Closed-form bounds for a C₂₁H₁₅ radical with four hexagons in the Hubbard model

The molecule is C₂₁H₁₅, with the SMILES [CH2]c1cc2c(C=C)cccc2c2cc3ccccc3cc12. Its 21 carbons, numbered in that order, have one π orbital each, and the 24 bonds are 1–2–…–7, 8–9–…–21, 2–21, 4–11, 5–8, 12–21 and 14–19. The Hamiltonian is H = −t Σ hᵢⱼ + U Σ nᵢ↑nᵢ↓, where hᵢⱼ = Σσ (c†ᵢσ cⱼσ + h.c.) hops along a bond. Here t = 1 and U = 1, so energies are in units of t.

We bracket E₀, the lowest energy of this finite lattice model with 21 π electrons, from the bond graph and its spectrum. Working figures are rounded, while bounds come from interval arithmetic.

Bounds are rounded outwards (lower ones down, upper ones up), and working figures to the nearest. Gaps and percentages come from the printed bounds.

The graph is bipartite, with the 11 atoms 1, 3, 5, 7, 9, 11, 13, 15, 17, 19 and 21 on one sublattice and 10 on the other, so by Lieb's theorem the ground state has spin 1/2. Its adjacency matrix A has one zero eigenvalue, and the others are ±x, where y = x² solves y¹⁰ − 24y⁹ + 241y⁸ − … + 129 = 0. So x = 2.5255, 2.2242, 1.8934, 1.6180, 1.3682, 1.3108, 1.0982, 1, 0.6180 and 0.5422. Dropping the repulsion gives E₀ ≥ −2Σx ≥ −28.398.

At half filling the repulsion equals 0.5Σ(nᵢ − 1)². Shared equally among each atom's bonds, it leaves 24 dimers, whose lowest states are singlets at w/2 − √(w²/4 + 4), with w the mean of 1/degree over the two ends.

degrees | bonds | w | energy ≥
1 and 2 | 1 | 3/4 | −1.6599
1 and 3 | 1 | 2/3 | −1.6943
2 and 2 | 5 | 1/2 | −1.7656
2 and 3 | 11 | 5/12 | −1.8025
3 and 3 | 6 | 1/3 | −1.8403

These add up to −43.0515, worse than dropping the repulsion. Give each atom all of its repulsion and half of each hop. Its d neighbours act as one orbital with hopping √d/2, so that star's lowest energy is 0.25 − √(0.0625 + d). With two of degree 1, 11 of degree 2 and eight of degree 3, E₀ ≥ −2×0.7808 − 11×1.1862 − 8×1.5000 = −26.6098.

Langer and Mattis's bound splits H − 5.25 by spin, into two copies of Tσ + 0.25Σsᵢ(nᵢσ − ½), where Tσ is one spin's hopping and sᵢ = 2nᵢ,−σ − 1 = ±1 is conserved. With s the diagonal matrix of those signs, each is at least −½tr√(A² + 0.0625 − 0.25(As + sA)). Changing sign on one sublattice reverses only the last term, so by concavity it can be dropped:
E₀ ≥ 5.25 − tr√(A² + 0.0625) ≈ 5.25 − 2(2.5378 + 2.2382 + 1.9098 + 1.6372 + 1.3909 + 1.3344 + 1.1263 + 1.0308 + 0.6667 + 0.5971) − 0.25 = −23.9384, and the certified bound is E₀ ≥ −23.939.

For upper bounds, let the two spins fill the negative levels of −A with opposite staggered potentials ±Δ. At Δ = 0.05, with ω = √(x² + Δ²), each eigenvalue ±x contributes −x²/ω to the hopping energy and Δ/ω to the total staggered moment.

x | eigenvalues | ω | x²/ω | Δ/ω
2.5255 | 2 | 2.5260 | 2.5250 | 0.0198
2.2242 | 2 | 2.2248 | 2.2236 | 0.0225
1.8934 | 2 | 1.8941 | 1.8927 | 0.0264
1.6180 | 2 | 1.6188 | 1.6172 | 0.0309
1.3682 | 2 | 1.3691 | 1.3673 | 0.0365
1.3108 | 2 | 1.3118 | 1.3098 | 0.0381
1.0982 | 2 | 1.0993 | 1.0971 | 0.0455
1.0000 | 2 | 1.0012 | 0.9988 | 0.0499
0.6180 | 2 | 0.6200 | 0.6160 | 0.0806
0.5422 | 2 | 0.5445 | 0.5399 | 0.0918
0.0000 | 1 | 0.0500 | 0.0000 | 1.0000

The hopping energy is −28.3748, and the moment per atom is m = 0.08971. Each atom's double occupancy is (1 − mᵢ²)/4, and uneven moments only lower the total, so this spin-density wave's repulsion is at most 5.25(1 − m²) ≈ 5.2077, and E₀ ≤ −23.167. A self-consistent unrestricted determinant reaches −23.226, with |n↑ − n↓| = 0.52 (1), 0.32 (3), 0.09 (7), 0.08 (5, 9, 11), 0.07 (2), 0.04 (4, 13), 0.03 (6, 8, 10, 20), 0.02 (21) and 0.01 (12, 14, 15, 16, 17, 18, 19) on the atoms in brackets.

A product of singlets puts the six-electron ground state on the hexagons {4, 5, 8, 9, 10, 11} and {12, 13, 14, 19, 20, 21} (at most −6.6011 each) and the two-electron one on 2–3, 6–7, 15–16 and 17–18 (0.5 − √4.25 = −1.5616 each), and leaves one electron on atom 1. The other eight bonds average to zero, so E₀ ≤ −19.448.

With the unrestricted determinant, −23.939 ≤ E₀ ≤ −23.226, a gap of 3.1% of that state's binding energy from separate atoms. Redoing the closed-form constructions at other U gives:

U | E₀ ≥ | ≤ spin-density wave | ≤ product of singlets | gap to the best of these
0.5 | −26.035 | −25.777 | −21.612 | 1.0%
2 | −20.446 | −18.027 | −15.763 | 13%
4 | −15.509 | −10.974 | −10.651 | 41%
8 | −10.074 | −5.854 | −5.984 | 68%
16 | −5.680 | −2.981 | −3.105 | 83%